Two-dimensional He⁺ in a cavity of radius 0.6 and in an electric field of 150: a moment bootstrap for the energy, and which identities to add

An electron moves in the xz plane at distance r from a nucleus of charge 2 fixed at the origin. An electric field of 150 is parallel to z. A hard wall confines it to r ≤ 0.6. E is the ground-state energy. In atomic units
  H = −∇²/2 + V, with V = 150z − 2/r.
A large variational calculation gives E ≈ −34.2094 (computed). The task is to prove a lower bound without a basis set.

The configurations are |z| ≤ r with r ≤ 0.6. The lowest state is unique and has no nodes, so it is a function of r and z. With Δ = ∇²,
  |∇r|² = 1, |∇z|² = 1, ∇r·∇z = z/r, Δr = 1/r, Δz = 0.

Let ψ be the lowest state, ⟨X⟩ the mean of X with weight |ψ|², and g = ∇ ln ψ. For any function f, ⟨f(H − E)⟩ = 0, which after integrating by parts reads
  ⟨f|g|²/2 + f(V − E) − Δf/4⟩ = 0.
For any vector field Y, integrating by parts gives
  ⟨Y·g + div Y/2⟩ = 0,
where div(h∇v) = ∇h·∇v + hΔv. Here Y and ∇f must stay bounded near the charges, have no jumps, and grow at most like a power, so that no boundary term is left. The bootstrap keeps a few of these identities, forgets that they come from a wave function, and allows any probability distribution of the configuration and of g that satisfies them. The bound is the lowest energy of any allowed distribution. An identity that this distribution already satisfies can't improve it alone. One that it violates may not either, if other distributions tie with it. To prove a bound, add the identities with multipliers, so that f and Y become sums. Completing the square in g gives
  ⟨f(V − E) − Δf/4 + div Y/2 − |Y|²/(2f)⟩ ≤ 0, provided that f ≥ 0.
So if the function in these brackets is nowhere negative with E₀ in place of E, then (E − E₀)⟨f⟩ ≥ 0, and E ≥ E₀. “Proved” means that this was verified rigorously for all configurations by Bernstein subdivision. Proved bounds are rounded down, and the gaps and their percentages come from the bounds and E as printed. Limits are for ε → 0⁺, and a vanishing probability can still add to a mean that is large there. The distributions are rounded, so they meet even the kept identities only to within about 3% of their terms.

Each round scans a list of 28 simple identities for single additions, taking each f with its matching Y. It also looks for groups, by adding all the identities up to some degree and, if they gain, dropping the least useful in turn. It sets aside additions that gain too little, are numerically doubtful, or would bring more than 6 new identities or 17 in all. Of the rest it keeps the one with the largest estimate of ln(old gap/new gap)/(n + 1), even if another has a better bound. Here n is the number of identities added, and the gap is to the computed E. Any other additions shown are picked afterwards, and only if their bounds are worse and don't nearly tie. The tests on the distributions also come afterwards, and play no part in the choice.

Start with (1) and (2):
  (1) f = 1: ⟨|g|²⟩/2 + 150⟨z⟩ − 2⟨1/r⟩ − E = 0.
  (2) Y = ∇r: ⟨∇r·g⟩ + ⟨1/r⟩/2 = 0.
With f = 1 and Y = 4∇r, E ≥ −98 is proved, which leaves a gap of 64 to the computed E.
The allowed distribution with the lowest energy is about this one (computed), which no wave function has:
  probability 1 at r = 0.6, z = −0.6 (at the wall, along −z), with g = −4∇r
  probability 6.3ε at r = ε, z = 0 (at the origin, at 90° to +z), with g = −4∇r

Round 1. Some of the candidate identities, tested on this distribution with E = −98:
  (3) Y = ∇z: ⟨∇z·g⟩ = 0.
    Here the left side is 4.00.
  (4) f = r: ⟨r|g|²⟩/2 − ⟨1/r⟩/4 − 2 + 150⟨rz⟩ − E⟨r⟩ = 0.
    Here the left side is 4.8 − 2.0 − 2.0 − 54.0 + 58.8 ≈ 5.6.
  (5) Y = r∇z: ⟨r∇z·g⟩ + ⟨z/r⟩/2 = 0.
    Here the left side is 2.40 − 0.50 ≈ 1.90.
  (6) Y = z∇r: ⟨z∇r·g⟩ + ⟨z/r⟩ = 0.
    Here the left side is 2.40 − 1.00 ≈ 1.40.
  (7) Y = r∇r: ⟨r∇r·g⟩ + 1 = 0.
    Here the left side is −2.40 + 1.00 ≈ −1.40.
  (8) Y = z∇z: ⟨z∇z·g⟩ + 1/2 = 0.
    Here the left side is −2.40 + 0.50 ≈ −1.90.
Adding identities to those kept so far would give (computed):
  (6): E ≥ −95
  (3), (4), (5) and (7): E ≥ −55
  (8): E ≥ −93
  (3): E ≥ −87
Keep (3), (4), (5) and (7). Leaving one of them out would give, for example (computed):
  (3), (4) and (5) alone: E ≥ −72
  (3), (4) and (7) alone: E ≥ −80
With f = 1 − 1.57r and Y = (3.3 − 5r)∇r + (7 − 12r)∇z, E ≥ −56 is proved, which leaves a gap of 22.

Round 2. Some of the candidate identities:
  (9) Y = r²∇z: ⟨r²∇z·g⟩ + ⟨z⟩ = 0.
  (10) f = r²: ⟨r²|g|²⟩/2 − 1 − 2⟨r⟩ + 150⟨r²z⟩ − E⟨r²⟩ = 0.
Adding identities to those kept so far would give (computed):
  (8): no gain (meaning under about 1% of what is left to gain)
  (6): E ≥ −54.2
  (6), (9) and (10): E ≥ −48.5
Keep (6), (9) and (10). Leaving one of them out would give, for example (computed):
  (6) and (9) alone: E ≥ −51.3
  (6) and (10) alone: E ≥ −53.3
With f = 1 + 14.1r − 24r² and Y = (11.8 − 12r − 20z)∇r + (3 + 127r − 200r²)∇z, E ≥ −48.8 is proved, which leaves a gap of 15.

Round 3. Some of the candidate identities:
  (11) Y = rz∇r: ⟨rz∇r·g⟩ + 3⟨z⟩/2 = 0.
  (12) f = rz: ⟨rz|g|²⟩/2 − 3⟨z/r⟩/4 − 2⟨z⟩ + 150⟨rz²⟩ − E⟨rz⟩ = 0.
  (13) f = r³: ⟨r³|g|²⟩/2 − 9⟨r⟩/4 − 2⟨r²⟩ + 150⟨r³z⟩ − E⟨r³⟩ = 0.
  (14) Y = z²∇z: ⟨z²∇z·g⟩ + ⟨z⟩ = 0.
  (15) Y = z²∇r: ⟨z²∇r·g⟩ + 3⟨z²/r⟩/2 = 0.
Adding identities to those kept so far would give (computed):
  (11): no gain
  (11) and (12): no gain
  (13): E ≥ −45.1
  (14): no gain
  (15): no gain
Keep (13). With f = 1 − 4.39r + 17r² − 20r³ and Y = (1.94 − 3r − 8z)∇r + (2.4 + 18r − 30r²)∇z, E ≥ −45.5 is proved, which leaves a gap of 11.
One more round was tried, but did not end in a better proved bound.

With 10 identities, the gap is 18% of the first one.